Building the Kantorovich potential of three electrons on 9 sites of a square lattice

A finite lattice model has three electrons, at most one per site. The sites are A (1,0), B (0,1), C (1,1), D (2,1), E (3,1), F (0,2), G (1,2), H (2,2), J (3,2):

    A
  B C D E
  F G H J

The softened Coulomb pair energy 500/√(r² + 9) is rounded to w = 158, 151, 139, 134, 121, 118, 115 at squared distances r² = 1, 2, 4, 5, 8, 9, 10. The mean occupations are ρ = A 0.3, B 0.4, C 0.2, D 0.1, E 0.2, F 0.5, G 0.5, H 0.5, J 0.3. A plan is a mixture of configurations (lists of occupied sites) with these means, and V is the least mean repulsion of any plan. No quantum state with these occupations has less.

The pair energies are
    B   C   D   E   F   G   H   J
A 151 158 151 134 134 139 134 121
B     158 139 118 158 151 134 115
C         158 139 151 158 151 134
D             158 134 151 158 151
E                 115 134 151 158
F                     158 139 118
G                         158 139
H                             158

Given any potential u on the sites, call a configuration's repulsion minus its sum of u its net energy. If c is the lowest of the 84 net energies, averaging gives V ≥ c + Σ u_i ρ_i. Start from the potential of ρ less the one unit of charge nearest the site (its own first), rounded: u = A 267, B 276, C 298, D 289, E 255, F 275, G 296, H 287, J 253. The lowest is BEG, with c = 403 − 276 − 255 − 296 = −424, so V ≥ −424 + 834.9 = 410.9.

If every lowest configuration has at most k electrons in a set S, but ρ(S) > k, raising u on S by δ gains δ(ρ(S) − k), until a fuller configuration ties. Each step scans many sets for an S with a large gain. It lists the configurations that are lowest, then one that ties with them soonest and its present net energy.
1. S = ADGHJ has ρ = 1.7 but gets 1 from BEG. AFH has 2 there, at 407 − 267 − 275 − 287 = −422, so δ = 2. Now u = (269, 276, 298, 291, 255, 275, 298, 289, 255), c = −426, V ≥ 412.3.
2. S = CDGHJ has ρ = 1.6 but gets 1 from AFH, AFJ, BEG. AGH has 2 there, at 431 − 269 − 298 − 289 = −425, so δ = 1. Now u = (269, 276, 299, 292, 255, 275, 299, 290, 256), c = −427, V ≥ 412.9.
3. S = BCFGH has ρ = 2.1 but gets at most 2 from AFH, AFJ, AGH, BDH, BEG, CFJ. CFH has 3 there, at 441 − 299 − 275 − 290 = −423, so δ = 4. Now u = (269, 280, 303, 292, 255, 279, 303, 294, 256), c = −435, V ≥ 413.3.
4. S = BFGHJ has ρ = 2.2 but gets 2 from AFH, AGH, BDH, BEG, CFH, CFJ. BGH has 3 there, at 443 − 280 − 303 − 294 = −434, so δ = 1. Now u = (269, 281, 303, 292, 255, 280, 304, 295, 257), c = −437, V ≥ 413.5.
5. S = DFG has ρ = 1.1 but gets 1 from AFH, AGH, BDH, BEG, BGH, BGJ, CFH, CFJ. BDG has 2 there, at 441 − 281 − 292 − 304 = −436, so δ = 1. Now u = (269, 281, 303, 293, 255, 281, 305, 295, 257), c = −438, V ≥ 413.6.

The lowest configurations can now be mixed into ρ, and such a plan attains the bound:
probability | configuration | repulsion | sum of u
0.2 | AFH | 134 + 134 + 139 = 407 | 845
0.2 | BEG | 118 + 151 + 134 = 403 | 841
0.2 | BGJ | 151 + 115 + 139 = 405 | 843
0.1 | AGH | 139 + 134 + 158 = 431 | 869
0.1 | CFH | 151 + 151 + 139 = 441 | 879
0.1 | CFJ | 151 + 134 + 118 = 403 | 841
0.1 | DFH | 134 + 158 + 139 = 431 | 869
Hence V = 0.2·407 + 0.2·403 + 0.2·405 + 0.1·431 + 0.1·441 + 0.1·403 + 0.1·431 = 413.6, which is 146.63 below the mean field, Σ_{i<j} w_ij ρ_i ρ_j = 560.23. Relative to that 146.63, the gap was 1.8% initially, 0.89% after step 1, 0.20% after step 3 and 0.068% after step 4.

An error in the potential leaves the bound valid, at this price:
change | a lowest configuration | change in c | change in Σ u_i ρ_i | loss
u_F + 5 | AFH | −5 | 2.5 | 2.5
u_F − 5 | AGH | 0 | −2.5 | 2.5
u_H + 5 | AFH | −5 | 2.5 | 2.5
u_H − 5 | BDG | 0 | −2.5 | 2.5
u_A + 5 | AFH | −5 | 1.5 | 3.5
u_A − 5 | BDG | 0 | −1.5 | 1.5
u_C + 5 | CFH | −5 | 1 | 4
u_C − 5 | AFH | 0 | −1 | 1